Certifying the spin gap of an acyclic C₁₂H₁₄ non-Kekulé diradical in the Hubbard model

The molecule is C₁₂H₁₄, with the SMILES [CH2]C(=C)C(C=C)=C([CH2])C=CC=C. Its 12 carbons, numbered in that order, have one π orbital each, and the 11 bonds are 1–2–3, 4–5–6, 7–8, 9–10–11–12, 2–4, 4–7 and 7–9. The Hamiltonian is H = −t Σ hᵢⱼ + U Σ nᵢ↑nᵢ↓, where hᵢⱼ = Σσ (c†ᵢσ cⱼσ + h.c.) hops along a bond. Here t = 1 and U = 6, so energies are in units of t.

For 12 π electrons in this finite lattice model, E(S) is the lowest energy with total spin S. Which spin lies lowest, and by how much?

Bounds are rounded outwards (lower ones down, upper ones up). Gaps and ratios come from the rounded numbers.

The Hückel levels are ±2.212, ±1.707, ±1.311, ±1.115, ±0.479 and 0 (twice), so 12 free electrons leave an open shell, with two in the two orbitals at 0. That level is spanned by |1⟩ − |3⟩ and |1⟩ − |4⟩ + |6⟩ + |8⟩. Atoms 1, 3, 4, 6, 8, 9 and 11 form one sublattice, against five in the other, so Lieb's theorem gives S = 1, but not the size of the gap. The table has the first four of the seven possible spins.

S | multiplets | free electrons | E(S) ≤ (Lanczos vector)
0 | 226,512 | −13.65 | −4.456
1 | 382,239 | −13.65 | −4.584
2 | 196,625 | −12.69 | −4.284
3 | 44,044 | −10.46 | −3.519

The trial states suggest Δ = E(0) − E(1) ≈ 0.128, but a positive lower bound on Δ needs a lower bound on E(0) above −4.584. We minimize ⟨H⟩ over moments for which ⟨A†B⟩ is a positive semidefinite matrix, and verify the dual solution in interval arithmetic. The sector enters as ⟨A†Z⟩ = 0 for Z = Σnᵢ − 12 and the total Sᶻ − S and S⁺, which annihilate a multiplet's top state. Moments are averaged over particle–hole conjugation and the symmetry (1↔3). Rung 0 draws A and B from 1, cᵢσ, nᵢ, nᵢ↑nᵢ↓, cᵢ↑cᵢ↓ and the spins Sᵢ, and each later rung adds a family, all together with adjoints, spin-rotated images and i ↔ j.

rung | added | moments | seconds | E(0) ≥ | E(1) ≥ | Δ ≥ | Δ ≤
0 | – | 265 and 469 | 0.4 | −13.650 | −13.650 | −9.066 | 9.194
1 | nᵢ↓cᵢ↑ on the 12 atoms | 346 and 636 | 0.6 | −5.763 | −5.517 | −1.179 | 1.061
2 | Sᶻᵢcⱼ↑ + S⁻ᵢcⱼ↓ on the 11 bonds | 608 and 1195 | 2.4 | −4.994 | −4.929 | −0.410 | 0.473
3 | Sᶻᵢcₖ↑ + S⁻ᵢcₖ↓ on the 13 pairs i, k two bonds apart | 1118 and 2266 | 9.7 | −4.742 | −4.748 | −0.158 | 0.292
4 | Sᶻᵢ(nⱼ↓ − ½)cⱼ↑ + S⁻ᵢ(nⱼ↑ − ½)cⱼ↓ on the 11 bonds | 1667 and 3423 | 23 | −4.663 | −4.684 | −0.079 | 0.228
5 | c†ᵢσ cⱼσ′ and cᵢσ cⱼσ′ on the 11 bonds | 1963 and 4103 | 43 | −4.656 | −4.678 | −0.072 | 0.222
6 | Sᵢ×Sⱼ on the 11 bonds | 2065 and 4410 | 46 | −4.627 | −4.661 | −0.043 | 0.205

No rung proves Δ > 0: the last leaves 0.171 between the bounds on E(0), which is 1.3 times the expected gap. The differences of each rung's two lower bounds, −0.246, −0.065, 0.006, 0.021, 0.022 and 0.034 from rung 1 on, are only estimates, and rungs 1 and 2 have the sign opposite to the trial states'.

Fixing Sᶻ = 0 alone could never prove this order, since the triplet has such a component too. At rung 2 the bound with no condition on the spin is −5.087, against −4.994 for S = 0.

Some uncertified moments at rung 6, beside the symmetry-averaged trial states', are:

moment | S = 0, optimum | S = 0, trial | S = 1, optimum | S = 1, trial
⟨Sᶻ₁⟩ | 0.000 | 0.000 | 0.359 | 0.370
⟨Sᶻ₂⟩ | 0.000 | 0.000 | −0.174 | −0.187
⟨Sᶻ₄⟩ | 0.000 | 0.000 | 0.227 | 0.266
⟨Sᶻ₅⟩ | 0.000 | 0.000 | −0.117 | −0.133
⟨Sᶻ₆⟩ | 0.000 | 0.000 | 0.204 | 0.222
⟨Sᶻ₇⟩ | 0.000 | 0.000 | −0.115 | −0.126
⟨Sᶻ₈⟩ | 0.000 | 0.000 | 0.237 | 0.226
⟨Sᶻ₉⟩ | 0.000 | 0.000 | 0.076 | 0.077
⟨h₁₂⟩ | 0.761 | 0.817 | 0.768 | 0.771
⟨h₂₄⟩ | 0.612 | 0.315 | 0.631 | 0.594
⟨h₄₅⟩ | 0.739 | 0.747 | 0.686 | 0.646
⟨h₄₇⟩ | 0.729 | 0.730 | 0.669 | 0.617
⟨h₅₆⟩ | 0.891 | 0.857 | 0.948 | 0.960
⟨h₇₈⟩ | 0.815 | 0.765 | 0.865 | 0.896
⟨h₇₉⟩ | 0.611 | 0.571 | 0.610 | 0.555
⟨h₉,₁₀⟩ | 0.957 | 0.944 | 0.957 | 0.960
electrons per orbital at −1.115 | 1.535 | 1.517 | 1.545 | 1.537
electrons per orbital at −0.479 | 1.372 | 1.364 | 1.373 | 1.383
electrons per orbital at 0.000 | 1.000 | 1.000 | 1.000 | 1.000
electrons per orbital at 0.479 | 0.628 | 0.636 | 0.627 | 0.617

For other values of U the first rungs give these lower bounds on Δ.

U | E(1) ≤ | E(0) ≤ | difference | rung 1 | rung 2 | rung 3
1 | −11.117 | −11.014 | 0.103 | −0.322 | −0.112 | −0.034
2 | −9.066 | −8.918 | 0.148 | −0.664 | −0.241 | −0.100
4 | −6.235 | −6.081 | 0.154 | −1.089 | −0.398 | −0.171
8 | −3.578 | −3.473 | 0.105 | −1.122 | −0.370 | −0.125
16 | −1.866 | −1.808 | 0.058 | −0.756 | −0.217 | −0.047